A sum of squares for a multi-spin Ising model in a transverse field on an infinite chain

Each site has a spin ½ with Pauli matrices X, Y, Z, and a string is a product of these. H is the sum of h over all shifts of the site numbers. Enclose the ground-state energy per site, e₀, for
  h = −3Z₁Z₂Z₃ − 5X₁

Bounds are rounded outwards (lower ones down, upper ones up). Unless stated otherwise, percentages come from the rounded numbers as printed.

Giving each term its own lowest eigenvalue, e₀ ≥ −8. The aim is to write the energy as a constant plus squares A†A, whose means cannot be negative. H is unchanged by shifts. Average the ground state over them, and write ≃ between operators that then have equal means. In A†A, two strings with real coefficients leave a cross term only if they commute, and a relative factor i reverses that. Take
  A₁ = 3 − 6Z₂Z₃Z₄ − 2X₂ − iY₁Z₂Z₃ + 2iY₂Z₃Z₄ + 3iZ₂Y₃Z₄ + 2Z₁Z₄
    A₁†A₁ = 67 − 28Z₂Z₃Z₄ − 36X₂ + 12Z₁Z₄ − 36X₃ − 24Z₁Z₂Z₃ + 4Y₁Y₂Z₃ − 12Y₂Y₃Z₄ − 8Z₁X₂Z₄ − 4X₁Z₂Z₃Z₄ + 12X₂X₃ ≃ 67 − 52Z₁Z₂Z₃ − 72X₁ + 12Z₁Z₄ − 8Y₁Y₂Z₃ − 8Z₁X₂Z₄ − 4X₁Z₂Z₃Z₄ + 12X₁X₂
  A₂ = 2Z₁Z₂Z₃ − 2X₁ − Z₂Z₃Z₄ + 2X₂ − 2iZ₁Y₂Z₃ + 2iY₂Z₃Z₄ − Z₁Z₄
    A₂†A₂ = 22 − 12Z₁Z₄ − 12X₂ + 8Z₁X₂Z₄ − 12Z₂Z₃Z₄ + 4X₁Z₂Z₃Z₄ − 8X₁X₂ + 8Y₁Y₂Z₃ + 10Z₁Z₂Z₃ ≃ 22 − 12Z₁Z₄ − 12X₁ + 8Z₁X₂Z₄ − 2Z₁Z₂Z₃ + 4X₁Z₂Z₃Z₄ − 8X₁X₂ + 8Y₁Y₂Z₃
Let W = A₁†A₁ + A₂†A₂, and compare it with the energy term by term:
operator | coefficient in W | in 18h
Z₁Z₂Z₃ | −52 − 2 = −54 | −54
X₁ | −72 − 12 = −84 | −90
Z₁Z₄ | 12 − 12 = 0 | 0
Y₁Y₂Z₃ | −8 + 8 = 0 | 0
Z₁X₂Z₄ | −8 + 8 = 0 | 0
X₁Z₂Z₃Z₄ | −4 + 4 = 0 | 0
X₁X₂ | 12 − 8 = 4 | 0
1 | 67 + 22 = 89 | 0
So 18h ≃ W − 89 − 6X₁ − 4X₁X₂. As ⟨W⟩ ≥ 0 and no string's mean exceeds 1 in size, e₀ ≥ (−89 − 6 − 4)/18 = −11/2 = −5.5.

For an upper bound, start from the state with X₁ = X₂ = 1, repeated every two sites. With c = cos θ and s = sin θ, U = exp(iθG/2) has U†PU = cP + i·sPG if P anticommutes with G. Apply U, with all its repeats, in turn for
  G = Z₁Y₂Z₃, c₁ = 40/41, s₁ = 9/41
  G = Z₂Y₃Z₄, c₂ = 40/41, s₂ = 9/41
Only products of the fixed strings have nonzero means in the starting state, so ⟨Z₁Z₂Z₃⟩ = s₁c₂² = 14400/68921, ⟨X₁⟩ = c₁²c₂ = 64000/68921, ⟨Z₂Z₃Z₄⟩ = c₁²s₂ = 14400/68921, ⟨X₂⟩ = c₁c₂² = 64000/68921. The terms of h and of its shift by 1 give e₀ ≤ [−3·(14400/68921) − 5·(64000/68921) − 3·(14400/68921) − 5·(64000/68921)]/2 ≤ −5.2698.

Hence −5.5 ≤ e₀ ≤ −5.2698, a gap of 4.4% of the trial energy's depth below the spectrum's mean (at 0). A ring of 12 sites gives −5.314 (uncertified). Of the unrounded lower bound's slack in that ring, in shares rounded to add up, the squares in turn hold 43%, 38%, and the leftover terms 19%.